Relaxation rate of a birth–death process with cooperatively repressed production

A count n = 0, 1, 2, … rises by one at rate b(n) = 6n + 100/(n² + 4) (division + cooperatively repressed production) and falls by one at rate d(n) = 0.1n(n − 1)(n − 2) + 0.1n(n + 2) (three-body loss + recombination with an excess partner). Bound the generator's gap Δ, with no cut-off on n.

Bounds are rounded outwards (lower ones down, upper ones up), and the constant B in Hardy's inequality is rounded up. Percentages come from the printed bounds.

For any observable f, the differences f(n+1) − f(n) decay under a tridiagonal matrix whose row n is −d(n), a(n) = b(n) + d(n+1), −b(n+1). Constants drop out, so its lowest level is Δ. A positive trial vector with successive ratios v(n) gives Chen's Barta-type bound Δ ≥ inf κ(n), κ = a(n) − d(n)/v(n−1) − b(n+1)v(n).
With v = 1, κ = (3n⁶ + 5n⁵ − 32n⁴ − 99n³ − 461n² + 1524n − 140)/[10(n² + 2n + 5)(n² + 4)], and runs −0.7, 2, 7/65, −79/130, 73/290, 2.25, …. Its least value is at n = 0, and gives no bound.

From π(n+1)/π(n) = b(n)/d(n+1), the equilibrium π runs 1.3×10⁻⁷, 0.000011, 0.00036, 0.0042, 0.022, 0.068, 0.136, 0.192, 0.202, 0.166, 0.109, 0.059, 0.026, 0.010, 0.0033, …, with median 8. Hardy's inequality gives Δ ≥ 1/(4B), where B is the largest product of a tail's probability and the resistance Σ1/(πb) between it and the median. From the unrounded π, the largest on each side are 0.231 × 0.310 for n ≤ 6 and 0.209 × 0.209 for n ≥ 10. So Δ ≥ 1/(4 × 0.0717) ≥ 3.48.

To force κ ≥ x, take p(n) = b(n+1)v(n) from the pivots p(n) = a(n) − x − b(n)d(n)/p(n−1). Long values of b, d and a are shown to five digits, but used unrounded:
n | b | d | a | p at x = 10, rounded down | at 10.2, up
0 | 25 | 0 | 25.3 | 15.3 | 15.1
1 | 26 | 0.3 | 26.8 | 16.2 | 16.1
2 | 24.5 | 0.8 | 26.6 | 15.3 | 15.2
3 | 334/13 | 2.1 | 1982/65 | 16.9 | 16.8
4 | 29 | 4.8 | 38.5 | 20.2 | 20.1
5 | 970/29 | 9.5 | 7286/145 | 24.5 | 24.3
6 | 38.5 | 16.8 | 65.8 | 29.4 | 29
7 | 2326/53 | 27.3 | 85.487 | 34.7 | 34
8 | 841/17 | 41.6 | 109.77 | 40.4 | 39.1
9 | 938/17 | 60.3 | 2366/17 | 46.8 | 43.9
10 | 1585/26 | 84 | 11327/65 | 54.8 | 47.5
11 | 66.8 | 113.3 | 215.6 | 67.4 | 46.1
12 | 2689/37 | 148.8 | 263.78 | 93.3 | 19
13 | 78.578 | 191.1 | 319.38 | – | −481
As p(12) ≥ b(13), continue with v = 1. Then κ(13 + j) − 10 ≥ (3j⁶ + 239j⁵ + 7798j⁴ + 133107j³ + 1248225j² + 6051028j + 11687200)/[10(j² + 26j + 173)(j² + 28j + 200)] ≥ 0, so Δ ≥ 10. The pivot −481 shows that a finite block has a level at or below 10.2, so Δ ≤ 10.2.

The same two tests, with x optimized:
pivots kept | tail v | Δ ≥ | Δ ≤ | width over the best upper bound | seconds
3 | 1 | none | 21.3 | – | 0.2
5 | 1 | 0.127 | 16.9 | 166% | 0.2
8 | 1 | 5.91 | 12.6 | 66% | 0.2
10 | 1 | 9.12 | 10.96 | 18% | 0.2
13 | 1 | 10.072 | 10.166 | 0.93% | 0.2
15 | 1 | 10.1007 | 10.1075 | 0.067% | 0.2
18 | 1 | 10.1024 | 10.1025 | <0.001% | 0.2

So 10.1024 ≤ Δ ≤ 10.1025, a width of under 0.001% of the upper bound. Hardy reaches 34% of that bound. The test function n has ⟨b⟩/Var n ≈ 49.5/3.81, about 1.29 times that bound (uncertified).